Slowest relaxation of a stirred mixture of 3 species

N particles react by
A + B ⇌ A + C, k = 4 forward, 6 back
A + C ⇌ 2B, k = 9 forward, 2 back
B + C ⇌ 2C, k = 2 forward, 3 back
at rates k·nn′/N, or k·n(n − 1)/N for like reactants. Bound the master equation's least nonzero decay rate Δ, over all compositions, as N → ∞.

All bounds are rounded outwards (lower ones down, upper ones up). The percentage width comes from the printed bounds.

Write dp/dt = −Hp/N. Detailed balance holds at A:B:C = 1:3:2, so H is similar to a sum of positive terms hᵢⱼ, one for each pair of particles. Two particles: H = [[4,−6,0], [−4,15,−4], [0,−9,4]] on AB,AC,BB; H = [[2,−6], [−2,6]] on BC,CC; and H = 0 on any other pair. So a pair term has norm 19.

Upper bounds. The fractions obey a′ = −9ac + 2b², b′ = −4ab + 24ac − 4b² − 2bc + 3c², c′ = 4ab − 15ac + 2b² + 2bc − 3c². Near an equilibrium, linear observables are eigenfunctions up to an error of order 1/√N, so each nonzero eigenvalue x of the linearized dynamics is at least Δ. Among the species present, its matrix is minus the Jacobian. For absent species it is instead minus the rate matrix of one such particle in that background, which counts as lost when a reaction leaves two of them. For example, by composition A:B:C,
1:0:0 has [[0,0,0], [0,4,−6], [0,−4,15]], x(x² − 19x + 36) = 0, so Δ ≤ (19 − √217)/2 ≤ 2.135.
1:3:2 has [[18,−12,9], [−36,32,−30], [18,−20,21]]/6, x(6x² − 71x + 72) = 0, so Δ ≤ (71 − √3313)/12 ≤ 1.1202.

Lower bounds. H² sums products of pair terms that coincide (≥ 0), share one particle (T) or are disjoint (R ≥ 0). If T + tR ≥ κH for n particles and some fixed t, averaging over the n-subsets of N particles gives T + tR(n − 3)/(N − 3) ≥ κH(N − 2)/(n − 2). For large N the left side is at most H², so Δ ≥ κ/(n − 2). For n = 3, κ is the least generalized eigenvalue away from the zero mode. On the class of connected states on which H acts:
AAB,AAC,ABB,ABC,ACC,BBB,BBC,BCC,CCC: H = [[8,−12,0,0,0,0,0,0,0], [−8,30,−4,0,0,0,0,0,0], [0,−18,12,−6,0,0,0,0,0], [0,0,−8,21,−18,−12,0,0,0], [0,0,0,−6,36,0,−4,0,0], [0,0,0,−9,0,12,0,0,0], [0,0,0,0,−18,0,8,−6,0], [0,0,0,0,0,0,−4,10,−18], [0,0,0,0,0,0,0,−4,18]], T = [[80,−228,24,0,0,0,0,0,0], [−152,498,−92,24,0,0,0,0,0], [72,−414,132,−84,108,0,0,0,0], [0,144,−112,364,−750,−168,48,0,0], [0,0,48,−250,858,72,−100,24,0], [0,0,0,−126,162,96,0,0,0], [0,0,0,72,−450,0,76,−60,108], [0,0,0,0,72,0,−40,116,−360], [0,0,0,0,0,0,16,−80,252]], κ = −5.867
That proves nothing.

Lower bounds on Δ as n grows. Knabe's version uses only the n-particle gap ε and the pair term's norm, and the other columns are κ/(n − 2):
n | largest matrix | gap ε of H ≥ | Knabe (ε − 19)/(n − 2) | t = 0 | t = 1 | t = 100 | seconds
3 | 9 | 1.618 | none | fails (≈ −5.9) | fails (≈ −5.9) | fails (≈ −5.9) | 0.01
4 | 14 | 2.879 | none | fails (≈ −2.9) | fails (≈ −2.0) | fails (≈ −0.0027) | 0.01
5 | 20 | 3.981 | none | fails (≈ −1.7) | fails (≈ −0.76) | 0.982 | 0.01
7 | 35 | 6.223 | none | fails (≈ −0.65) | 0.0748 | 1.089 | 0.02
10 | 65 | 9.604 | none | fails (≈ −0.031) | 0.490 | 1.104 | 0.03
15 | 135 | 15.2 | none | 0.372 | 0.739 | 1.1115 | 0.09
25 | 350 | 26.4 | 0.321 | 0.619 | 0.906 | 1.1155 | 0.8

So 1.1155 ≤ Δ ≤ 1.1202, a width of 0.42% of the upper bound. A worst state (uncertified) at n = 25, t = 100 has mean composition 19:48:33%, against 17:50:33% for the best equilibrium above.